Weighted clusters for the SU(5) Heisenberg model on the three-dimensional Lieb lattice

SU(5) spins, each with five colours, sit on the infinite three-dimensional Lieb lattice (a simple cubic lattice with an extra site on every bond). Its 3D cell has four sites (A, B1 to B3), and B1(0,1,0) is B1 shifted by (0,1,0) cells. Each cell's six bonds are equivalent, with J = 1: A–B1, A–B1(0,1,0), A–B2, A–B2(0,0,1), A–B3, A–B3(−1,0,0).
H = Σ J Pᵢⱼ counts each bond once. Pᵢⱼ swaps two sites' colours. Bound the ground-state energy per site, e.

Bounds are rounded outwards (lower ones down, upper ones up), and a tiny safety margin can shift even round values. Gaps and percentages come from the printed numbers.

Let p be the mean of ⟨P⟩ over the bonds. Then e = 1.5 p. The contents of Young diagrams with at most five rows show 6p ≥ −4 on a six-arm star (A, B1, B2, B3, B1(0,1,0), B2(0,0,1), B3(−1,0,0)). Multiplying by 0.25 gives e ≥ −1.0000.

Any state bounds e from above. These repeat a unit along the given cell vectors, perhaps with commuting or disjoint gates on top, so that interval arithmetic can evaluate them on the infinite lattice.
optimized unit | repeated by | e ≤
four unentangled spins | (1,0,0) (0,1,0) (0,0,1) | 10⁻⁶
one 6-site and two 5-site clusters | (1,1,−1) (1,0,1) (1,−1,−1) | −0.6562
one 6-site and two 5-site clusters joined by four 2-site gates | (1,1,−1) (1,0,1) (1,−1,−1) | −0.6798

For Anderson's cluster bound, spread one cell's total coupling, 6 for p, over the matching terms in a cluster, to make an operator W. Averaged over its symmetry copies, ⟨W⟩ = 4e in the ground state, so e ≥ λ/4 for its lowest eigenvalue λ. The weights can be tuned, and other terms added with weights that cancel over equivalent places, since neither changes that average. These are four of 16 clusters tried with tuned weights, each the best trade-off of bound and simplicity in its size range, except III, picked as a weaker contrast:
I, B1 with its two neighbours: B1, A, A(0,−1,0)
II, A with its six neighbours: A, B1, B2, B3, B1(0,1,0), B2(0,0,1), B3(−1,0,0)
III, a bond with two of its six neighbours and three further sites: A, B1, A(0,−1,0), B1(0,1,0), A(0,1,0), B1(0,−1,0), B1(0,2,0)
IV, A with its six neighbours and two further sites: A, B1, B1(0,1,0), A(0,−1,0), A(0,1,0), B2, B3, B2(0,0,1), B3(−1,0,0)

The table has certified lower bounds on e, with the number of free weights in brackets. The gap is from a row's best bound to the best trial state's energy, relative to 0.9798, that state's depth below the infinite-temperature energy 0.3.
cluster | sites | bonds | equal weights | tuned weights | added pair terms | added three-site terms | gap | seconds
I | 3 | 2 | −1.5001 | none free | none free | not run | 84% | <0.1
II | 7 | 6 | −1.0001 | none free | none free | none free | 33% | 0.1
III | 7 | 6 | −1.3949 | −1.3822 (2) | −1.3821 (4) | −1.3821 (8) | 72% | 0.5
IV | 9 | 8 | −1.1135 | −0.9762 (2) | −0.9755 (4) | not run | 30% | 1
On IV, tuned weights close 32% of the gap from −1.1135 and added pair terms 0.16%.

Number the sites of IV from 1 to 9. Each row's terms share its weight evenly.
for | terms | equal weight | mean in a ground state of that W | tuned weight
p | 1–2, 1–3 | 1.5 | −0.132 | 2.26
p | 1–6, 1–7, 1–8, 1–9 | 3 | −0.930 | 3.14
p | 2–4, 3–5 | 1.5 | −0.978 | 0.6
Equal weights let p be −0.978 on 2–4 but −0.132 on the equivalent 1–2. Tuning gives these two terms the weights 0.30 and 1.1, and both means become −0.651 in a mixture of the tuned W's lowest states. For the Young diagrams [2,2,2,2,1], [5,1,1,1,1], [3,2,2,1,1], [3,3,1,1,1], [4,2,1,1,1], W's lowest levels are −3.9047, −3.9043, −3.8997, −3.8968, −3.8900, and no other sector goes below the least of them. With these rounded weights, interval Cholesky factorization proves W ≥ −3.9047, so e ≥ −0.9762.

That optimum still tells apart operators that the lattice makes equivalent. Added terms equalize the set below, the best of up to four tried, using one of the two further free weights.
added terms | mean beforehand | weight
P on 2–6, 2–7, 2–8, 2–9, 3–6, 3–7, 3–8, 3–9 | −0.048 | 0.007
P on 6–7, 6–9, 7–8, 8–9 | −0.399 | −0.007
The three earlier weights are now 2.246, 3.14, 0.614. With this rounding, W ≥ −3.9028, so e ≥ −0.9757, a gain of 0.0005. The table's −0.9755 comes from a separate certificate, with all four free weights tuned to seven decimals.

The best lower bound is the table's entry for IV with added pair terms, whose certificate isn't printed. So −0.9755 ≤ e ≤ −0.6798, which is 0.6798 to 0.9755 below the unentangled state's 0.